Four spin-½ fermions on a ring with two barriers

Four spin-½ fermions (ħ = m = 1) move in the continuum on a ring of circumference 16, with −8 ≤ x ≤ 8, in the potential v(x) = 0.2χ[−1.5, −0.5] + 0.5χ[0.75, 1.25], where χ is 1 on its interval and 0 elsewhere. They have the Gaussian repulsion w(r) = 4 exp(−r²) along the chord r = (16/π)|sin(πΔx/16)|. E is the lowest singlet without flux. What does a flux Φ of half a quantum do?

Bounds, including those on one-particle levels, are rounded outwards (lower ones down, upper ones up). Gaps come from the printed numbers.

The lowest one-particle levels are:
Φ | orbital | free wavenumber | energy to first order in v | certified at least
0 | 1 | 0 | 0 + 0.028 | 0.014
0 | 2, 3 | ±(1/8)π | 0.077 + 0.028 ± 0.020 | 0.083, 0.125
0 | 4, 5 | ±(1/4)π | 0.308 + 0.028 ± 0.004 | 0.331, 0.344
½ | 1, 2 | ±(1/16)π | 0.019 + 0.028 ± 0.026 | 0.020, 0.057
½ | 3, 4 | ±(3/16)π | 0.173 + 0.028 ± 0.011 | 0.187, 0.219
Dropping w gives E ≥ 2 × 0.014 + 2 × 0.083 = 0.194.

A preliminary trial state gives E ≤ 0.79. Bazley's inequality w ≥ P[P(w + c)⁻¹P]⁻¹P − c holds for any projection P and shift c > 0. If P keeps the orbital products with energy under the cutoff 0.79 + 6c, all others stay at or above 0.79, and a finite matrix gives the bound. Projected singly, the pairs in the orbitals (1,1,2,2), even or odd under exchange, would trade means for harmonic means:
pair | number | ⟨w⟩ | 1/⟨1/(w + 0.05)⟩ − 0.05
(1,1) even | 1 | 0.573 | 0.025
(1,2) odd | 3 | 0.471 − 0.451 ≈ 0.020 | 0.002
(1,2) even | 1 | 0.471 + 0.451 ≈ 0.922 | 0.053
(2,2) even | 1 | 0.658 | 0.026
First order is about 0.194 + 0.573 + 3 × 0.020 + 0.922 + 0.658 ≈ 2.407. The cutoff 1.09 keeps 63 singlets and gives 0.482. The best trial state's main configurations in the first eight orbitals have these uncertified weights.
orbitals | energy | in that matrix's lowest state | in the best trial state
(2,2,3,3) | 2 × 0.083 + 2 × 0.125 = 0.416 | 0.1692 | 0.2285
(1,1,3,3) | 2 × 0.014 + 2 × 0.125 = 0.278 | 0.0656 | 0.1225
(1,2,3,4) | 0.014 + 0.083 + 0.125 + 0.331 = 0.553 | 0.0597 | 0.1000
(1,2,2,3) | 0.014 + 2 × 0.083 + 0.125 = 0.305 | 0.1170 | 0.0851
(1,1,2,2) | 2 × 0.014 + 2 × 0.083 = 0.194 | 0.4564 | 0.0755
(1,1,4,4) | 2 × 0.014 + 2 × 0.331 = 0.690 | 0.0230 | 0.0695
(1,2,2,5) | 0.014 + 2 × 0.083 + 0.344 = 0.524 | 0.0501 | 0.0690
all others | – | 0.0590 | 0.2499

Rayleigh–Ritz gives upper bounds, and gaps are relative to w's effect, 0.497.
c | cutoff | states | lower | upper | gap | time
0.05 | 1.09 | 63 | 0.48 | 0.81 | 66% | 40 ms
0.2 | 1.99 | 237 | 0.60 | 0.73 | 26% | 80 ms
0.5 | 3.79 | 930 | 0.665 | 0.691 | 5.2% | 0.55 s
So 0.665 ≤ E ≤ 0.691. The trial state has ⟨Σw⟩ ≈ 0.145 and largest natural occupations 1.119, 1.100, 1.039, 0.353.

The same method encloses the other states.
state | bound without w | main orbitals and weight | lower | upper | minus E
lowest triplet at Φ = 0 | 0.236 | (1,1,2,3), 45% | 0.666 | 0.686 | [−0.025, 0.021]
lowest quintet at Φ = 0 | 0.553 | (1,2,3,4), 90% | 0.7565 | 0.7595 | [0.0655, 0.0945]
lowest singlet at Φ = ½ | 0.154 | (1,1,2,2), 40% | 0.668 | 0.681 | [−0.023, 0.016]
lowest triplet at Φ = ½ | 0.284 | (1,2,2,3), 24% | 0.683 | 0.710 | [−0.008, 0.045]
lowest quintet at Φ = ½ | 0.483 | (1,2,3,4), 93% | 0.6861 | 0.6892 | [−0.0049, 0.0242]
These enclosures do not resolve the ground state's shift. The ground state is a triplet or singlet at Φ = 0 and a singlet at Φ = ½.

Other repulsions give:
w | ground state at Φ = 0 | at Φ = ½ | shift
0.4 exp(−r²) | triplet or singlet [0.3573, 0.3666] | singlet [0.304, 0.316] | [−0.0626, −0.0413]
exp(−r²) | triplet [0.461, 0.485] | singlet [0.430, 0.456] | [−0.055, −0.005]
2 exp(−r²) | triplet or singlet [0.553, 0.588] | singlet [0.543, 0.573] | [−0.045, 0.020]
6 exp(−r²) | triplet or singlet [0.681, 0.759] | quintet or singlet or triplet [0.706, 0.749] | [−0.053, 0.068]